Vibrational levels v = 0 to 5 of ⁶Li¹⁹⁷Au

The ¹Σ⁺ state of ⁶Li¹⁹⁷Au, not rotating, is modelled in cm⁻¹ on the whole line by

H = −3.495 d²/dx² + V, V = 18410y² − 500y³ + 1300y⁴ + 1500y⁵ + 2200y⁶, y = 1 − e⁻ˣ < 1.

Here x = 1.1(r − 2.274) for a bond length r in Å, and the reduced mass 5.8369 u gives the kinetic coefficient K = 3.495. V was fitted to CCSD(T)/def2-TZVPP energies from 1.92 to 2.90 Å (rms error 0.7 cm⁻¹ about its unrounded minimum) and made to keep a single well outside that range; the rounded numbers define H.

Enclose the eigenvalues E₀ < … < E₅. Could a single Morse curve have these 6 levels? All claims are about this model, not about experiment.

Bounds, including derived ones and any figure marked "at least", are rounded outwards (lower ones down, upper ones up). Unless stated otherwise, widths and differences come from the printed numbers.

A lower bound on E₅ from a trial function needs one on E₆ first. The Morse curve M = 18700(y − 0.0009)² − 15 lies under V, since V − M ≈ 14.98 + 33.66y − 290y² − 500y³ + 1300y⁴ + 1500y⁵ + 2200y⁶ is never negative for y ≤ 1 (Sturm's theorem). Its levels, 510.8382(v + ½) − 3.495(v + ½)² − 15, are lower bounds by the min–max principle: E₀ ≥ 239.5, E₁ ≥ 743.3, E₂ ≥ 1240.2, E₃ ≥ 1730.1, E₄ ≥ 2212.9, E₅ ≥ 2688.8 and E₆ ≥ 3157.7.

As trial functions take φ_v = exp(−(72.44 − v)x − 73e⁻ˣ) L_v^(144.88 − 2v)(146e⁻ˣ), with L a Laguerre polynomial. They are the eigenfunctions of a Morse curve close to 18625(y − 0.000822)², and their mean energies ε and variances σ² are rational. Kato's inequalities, ε − σ²/(β − ε) ≤ E_v ≤ ε + σ²/(ε − α) for E_(v−1) ≤ α < ε < β ≤ E_(v+1), pass each level's best bound so far to its neighbour. Going down, the first step is 2695.0783 − 35.29/(3157.7 − 2695.0783) for E₅. Going up from E₀ ≤ 252.961, the first step is 753.8142 + 9.454/500.8532 for E₁.

v | ε | σ² | lower | upper
0 | 252.9601 | 5.522 | 252.949 | 252.961
1 | 753.8142 | 9.454 | 753.795 | 753.834
2 | 1248.3309 | 11.66 | 1248.307 | 1248.355
3 | 1736.6353 | 14.17 | 1736.605 | 1736.665
4 | 2218.8465 | 19.80 | 2218.804 | 2218.888
5 | 2695.0783 | 35.29 | 2695.002 | 2695.153

Lehmann's method uses all functions at once: if (H − λ)(H − 3157.7) is negative on a j-dimensional space, at least j levels lie between λ and 3157.7, and as at most 6 lie below that, E_(6−j) > λ. Take exp(−(67.44 + k)x − 73e⁻ˣ) for k = 0, …, N − 1, which span φ₀ to φ₅ at N = 6. With Ritz values from above, the widths, in parts per million of the fundamental (500.9 cm⁻¹), are as follows. The first row is the table above, and the others are taken before rounding. Only the first row's time includes optimizing the exponents.

functions | E₀ | E₁ | E₂ | E₃ | E₄ | E₅ | time
one each | 24 | 78 | 96 | 120 | 170 | 300 | 500 ms
N = 6 | 0.0084 | 0.32 | 3.5 | 11 | 32 | 140 | 7 ms
N = 10 | <0.001 | <0.001 | <0.001 | 0.0025 | 0.056 | 14 | 10 ms
N = 14 | <0.001 | <0.001 | <0.001 | <0.001 | <0.001 | <0.001 | 20 ms

Combining the same 6 functions divides the width by 2900 for E₀, and by 2.1 for E₅. To these digits no ε falls below its level, though only that of φ₀ is an upper bound in general. The best of these enclosures for ⁶Li¹⁹⁷Au, rounded outwards, are:

v | E_v | E_v − 2E_(v−1) + E_(v−2)
0 | [252.95245, 252.95246] | –
1 | [753.81103, 753.81104] | –
2 | [1248.33002, 1248.33003] | [−6.33961, −6.33957]
3 | [1736.63518, 1736.63519] | [−6.21385, −6.21381]
4 | [2218.84315, 2218.84316] | [−6.09721, −6.09717]
5 | [2695.06164, 2695.06165] | [−5.98950, −5.98946]

A Morse spectrum has equal second differences, so these levels are not one. Extrapolating it from the lowest three gives 10E₂ − 15E₁ + 6E₀ for v = 5. That lies in [2693.84930, 2693.84961], and is too low by at least 1.2 cm⁻¹.

Gaps and ratios use the printed bounds unless stated. Intermediate decimals and uncertified values are each rounded from full precision.